4 fermions (3 up, 1 down) with Coulomb, linear and harmonic forces in 3D

In the 3D continuum (ħ = 1), 4 fermions (3 up, 1 down) have H = Σ pᵢ²/2 + Σ (−2/rᵢⱼ + rᵢⱼ + rᵢⱼ²/4), with 6 pairs. Bound the lowest energy E at zero total momentum.

Final and intermediate bounds are rounded outwards (lower ones down, upper ones up), with their coefficients rounded in the safe direction. Gaps come from the printed numbers.

1. Hall and Post's identity. At zero total momentum Σ pᵢ² = Σ (pᵢ − pⱼ)²/4, so H is 1/2 of a sum over pairs of h = −∇² − 4/r + 2r + r²/2. Total spin at least 1 makes at least 3·4·2/8 + 1 = 4 of the 6 pairs triplets on average, and those are odd in r. Odd levels lie higher, so that least number is the worst case.

2. A Coulomb envelope. Positive powers of r are convex in 1/r, so they lie above their tangents, and −∇² − g/r ≥ −g²/(2ℓ + 2)² at angular momentum ℓ.
Touching at r = 0.4, h ≥ −∇² + 1.84 − 4.384/r ≥ 1.84 − 4.384²/4 ≥ −2.965 for even pairs.
Touching at r = 1.1, h ≥ −∇² + 6.215 − 7.751/r ≥ 6.215 − 7.751²/16 ≥ 2.460 for odd pairs.
So E ≥ (−2.965) + 2·2.460 ≥ 1.95.

3. Local energies. If φu > 0 and Q = r(h − ε)(φu)/φ ≥ 0, then h ≥ ε at that angular momentum, by Barta's inequality. The polynomial u is the series solution of Q = 0, cut off and rounded down.
Even pairs are lowest at ℓ = 0.
ε = −2.404, φ = exp(−2.1r − 0.28r²): Q = −ru″ − (2 − 4.2r − 1.12r²)u′ + (0.2 − 0.326r − 0.352r² + 0.1864r³)u.
Then u = 1 + 0.1r gives Q ≥ 0.114r − 0.273r² + 0.151r³ + 0.0186r⁴ ≥ r(r − 0.7890)²(0.18035 + 0.0186r), term by term.
Odd pairs are lowest at ℓ = 1.
ε = 3.13, φ = r·exp(−1.6r − 0.28r²): Q = −ru″ − (4 − 3.2r − 1.12r²)u′ + (2.4 − 2.89r + 0.208r² + 0.1864r³)u.
Then u = 1 + 0.6r gives Q ≥ 0.47r − 0.854r² + 0.311r³ + 0.111r⁴ ≥ r(r − 0.920)²(0.5152 + 0.111r), term by term.
ε = 3.21, φ = r·exp(−1.9r − 0.28r²): Q = −ru″ − (4 − 3.8r − 1.12r²)u′ + (3.6 − 4.02r − 0.128r² + 0.1864r³)u.
Then u = 1 + 0.9r + 0.264r² gives Q ≥ 0.2188r² − 0.3988r³ + 0.1339r⁴ + 0.04920r⁵ ≥ r²(r − 0.971)²(0.2294 + 0.04920r), term by term.
ε = 3.235, φ = r·exp(−2.2r − 0.28r²): Q = −ru″ − (4 − 4.4r − 1.12r²)u′ + (4.8 − 5.275r − 0.464r² + 0.1864r³)u.
Then u = 1 + 1.2r + 0.5765r² + 0.1328r³ gives Q ≥ 0.27032r³ − 0.29813r⁴ + 0.045840r⁵ + 0.024753r⁶ ≥ r³(r − 1.5)²(0.120 + 0.024753r), term by term.
The first polynomials give E ≥ (−2.404) + 2·3.13 ≥ 3.85, and the last E ≥ (−2.404) + 2·3.235 ≥ 4.06.

4. A trial state. Fill the unit oscillator's orbitals, labelled by Cartesian quanta: (0,0,0) (1,0,0) (0,1,0) for spin up; (0,0,0) for spin down. The pair distribution follows from the form factors ⟨a|e^(ik·r)|b⟩, quoted without e^(−x/2), where x = k²/2. Each mode contributes the Laguerre polynomial Lₙ(y) on the diagonal, and the squared modulus (m!/n!)y^(n−m)[Lₘ^(n−m)(y)]² between m < n quanta, with y half the square of that component of k. The squared form factors between different orbitals average to x/3 for (0,0,0)(1,0,0), (0,0,0)(0,1,0); x²/15 for (1,0,0)(0,1,0).
Averaged over directions, the square of the diagonal form factors' sum is 16 − 16x/3 + 8x²/15.
Exchange removes the sum of all squared moduli, 3 + 8x²/15 (spin up) and 1 (spin down).
Halving the rest, Σ⟨e^(ik·rᵢⱼ)⟩ = (6 − 8x/3)e^(−x). By Fourier transformation, xʲe^(−x) adds to ⟨rˢ⟩ the Gaussian's value times (−s/2)(1 − s/2)…(j − 1 − s/2).
In Σ⟨1/rᵢⱼ⟩ the powers of x count as 1, 1/2 times √(2/π), which gives (6 − 4/3)·√(2/π) ≥ 3.7234.
In Σ⟨rᵢⱼ⟩ the powers of x count as 1, −1/2 times 2√(2/π), which gives (6 + 4/3)·2√(2/π) ≤ 11.703.
In Σ⟨rᵢⱼ²⟩ the powers of x count as 1, −1 times 3, which gives (6 + 8/3)·3 = 26.
No particle can lose a quantum, so the centre of mass is in its ground state, and the relative motion has the oscillator energy 2 + 9/2 = 13/2, half of it kinetic.

5. The upper bound. Stretching that state by t gives ⟨H⟩ ≤ 13/(4t²) − 7.4468/t + 11.703t + 13t²/2. At t = 0.52, E ≤ 5.55.

Result: 4.06 ≤ E ≤ 5.55. Relative to the trial state's kinetic energy, (13/4)/0.52² ≈ 12.0, the gaps are 30.0% (Coulomb envelope), 14.2% (first polynomial) and 12.4% (last polynomial). The pair's numerical solution, which guided each ε, would give 4.12 (uncertified).

Second case. 4 fermions (3 up, 1 down) have H = Σ pᵢ²/2 + Σ (1/rᵢⱼ + 2rᵢⱼ + rᵢⱼ²/2), with 6 pairs.

1. Hall and Post's identity. At zero total momentum Σ pᵢ² = Σ (pᵢ − pⱼ)²/4, so H is 1/2 of a sum over pairs of h = −∇² + 2/r + 4r + r². Total spin at least 1 makes at least 3·4·2/8 + 1 = 4 of the 6 pairs triplets on average, and those are odd in r.

2. A Coulomb envelope.
Touching at r = 0.87, h ≥ −∇² + 9.2307 − 2.344606/r ≥ 9.2307 − 2.344606²/4 ≥ 7.8564 for even pairs.
Touching at r = 1.18, h ≥ −∇² + 13.6172 − 6.855664/r ≥ 13.6172 − 6.855664²/16 ≥ 10.6796 for odd pairs.
So E ≥ 7.8564 + 2·10.6796 ≥ 29.215.

3. Local energies.
Even pairs are lowest at ℓ = 0.
ε = 9.0, φ = exp(−1.1r − 0.4r²): Q = −ru″ − (2 − 2.2r − 1.6r²)u′ + (4.2 − 7.81r + 2.24r² + 0.36r³)u.
Then u = 1 + 2.1r gives Q ≥ 5.63r − 10.9r² + 5.06r³ + 0.756r⁴ ≥ r(r − 0.90)²(6.42 + 0.756r), term by term.
ε = 9.38, φ = exp(−1.7r − 0.4r²): Q = −ru″ − (2 − 3.4r − 1.6r²)u′ + (5.4 − 9.87r + 1.28r² + 0.36r³)u.
Then u = 1 + 2.7r + 2.3r² gives Q ≥ 0.09r + 7.01r² − 11.6r³ + 3.91r⁴ + 0.828r⁵ ≥ r²(r − 1.1)²(5.73 + 0.828r), term by term.
ε = 9.52, φ = exp(−2.1r − 0.4r²): Q = −ru″ − (2 − 4.2r − 1.6r²)u′ + (6.2 − 11.53r + 0.64r² + 0.36r³)u.
Then u = 1 + 3.1r + 3.451r² + 1.686r³ gives Q ≥ 0.004r + 0.0096r² + 5.2939r³ − 8.0222r⁴ + 2.3214r⁵ + 0.60696r⁶ ≥ r³(r − 1.181)²(3.7550 + 0.60696r), term by term.
Odd pairs are lowest at ℓ = 1.
ε = 11.7, φ = r·exp(−1.2r − 0.4r²): Q = −ru″ − (4 − 2.4r − 1.6r²)u′ + (6.8 − 9.14r + 2.08r² + 0.36r³)u.
Then u = 1 + 1.7r gives Q ≥ 6.5r − 10.8r² + 3.89r³ + 0.612r⁴ ≥ r(r − 1.11)²(5.248 + 0.612r), term by term.
ε = 11.93, φ = r·exp(−1.7r − 0.4r²): Q = −ru″ − (4 − 3.4r − 1.6r²)u′ + (8.8 − 10.82r + 1.28r² + 0.36r³)u.
Then u = 1 + 2.2r + 1.6r² gives Q ≥ 0.02r + 5.95r² − 9.02r³ + 2.84r⁴ + 0.576r⁵ ≥ r²(r − 1.18)²(4.199 + 0.576r), term by term.
ε = 12.05, φ = r·exp(−2.1r − 0.4r²): Q = −ru″ − (4 − 4.2r − 1.6r²)u′ + (10.4 − 12.46r + 0.64r² + 0.36r³)u.
Then u = 1 + 2.6r + 2.55r² + 1.13r³ gives Q ≥ 0.004r² + 4.401r³ − 6.088r⁴ + 1.641r⁵ + 0.4068r⁶ ≥ r³(r − 1.27)²(2.674 + 0.4068r), term by term.
The first polynomials give E ≥ 9.0 + 2·11.7 = 32.4, and the last E ≥ 9.52 + 2·12.05 = 33.62.

4. A trial state. Fill the unit oscillator's orbitals, labelled by Cartesian quanta: (0,0,0) (1,0,0) (0,1,0) for spin up; (0,0,0) for spin down. The squared form factors between different orbitals average to x/3 for (0,0,0)(1,0,0), (0,0,0)(0,1,0); x²/15 for (1,0,0)(0,1,0).
Averaged over directions, the square of the diagonal form factors' sum is 16 − 16x/3 + 8x²/15.
Exchange removes the sum of all squared moduli, 3 + 8x²/15 (spin up) and 1 (spin down).
Halving the rest, Σ⟨e^(ik·rᵢⱼ)⟩ = (6 − 8x/3)e^(−x).
In Σ⟨1/rᵢⱼ⟩ the powers of x count as 1, 1/2 times √(2/π), which gives (6 − 4/3)·√(2/π) ≤ 3.7235.
In Σ⟨rᵢⱼ⟩ the powers of x count as 1, −1/2 times 2√(2/π), which gives (6 + 4/3)·2√(2/π) ≤ 11.703.
In Σ⟨rᵢⱼ²⟩ the powers of x count as 1, −1 times 3, which gives (6 + 8/3)·3 = 26.
No particle can lose a quantum, so the centre of mass is in its ground state, and the relative motion has the oscillator energy 2 + 9/2 = 13/2, half of it kinetic.

5. The upper bound. Stretching that state by t gives ⟨H⟩ ≤ 13/(4t²) + 3.7235/t + 23.406t + 13t². At t = 0.61, E ≤ 33.954.

Result: 33.62 ≤ E ≤ 33.954. Relative to the trial state's kinetic energy, (13/4)/0.61² ≈ 8.73, the gaps are 54.3% (Coulomb envelope), 17.8% (first polynomial) and 3.8% (last polynomial). The pair's numerical solution would give 33.897 (uncertified).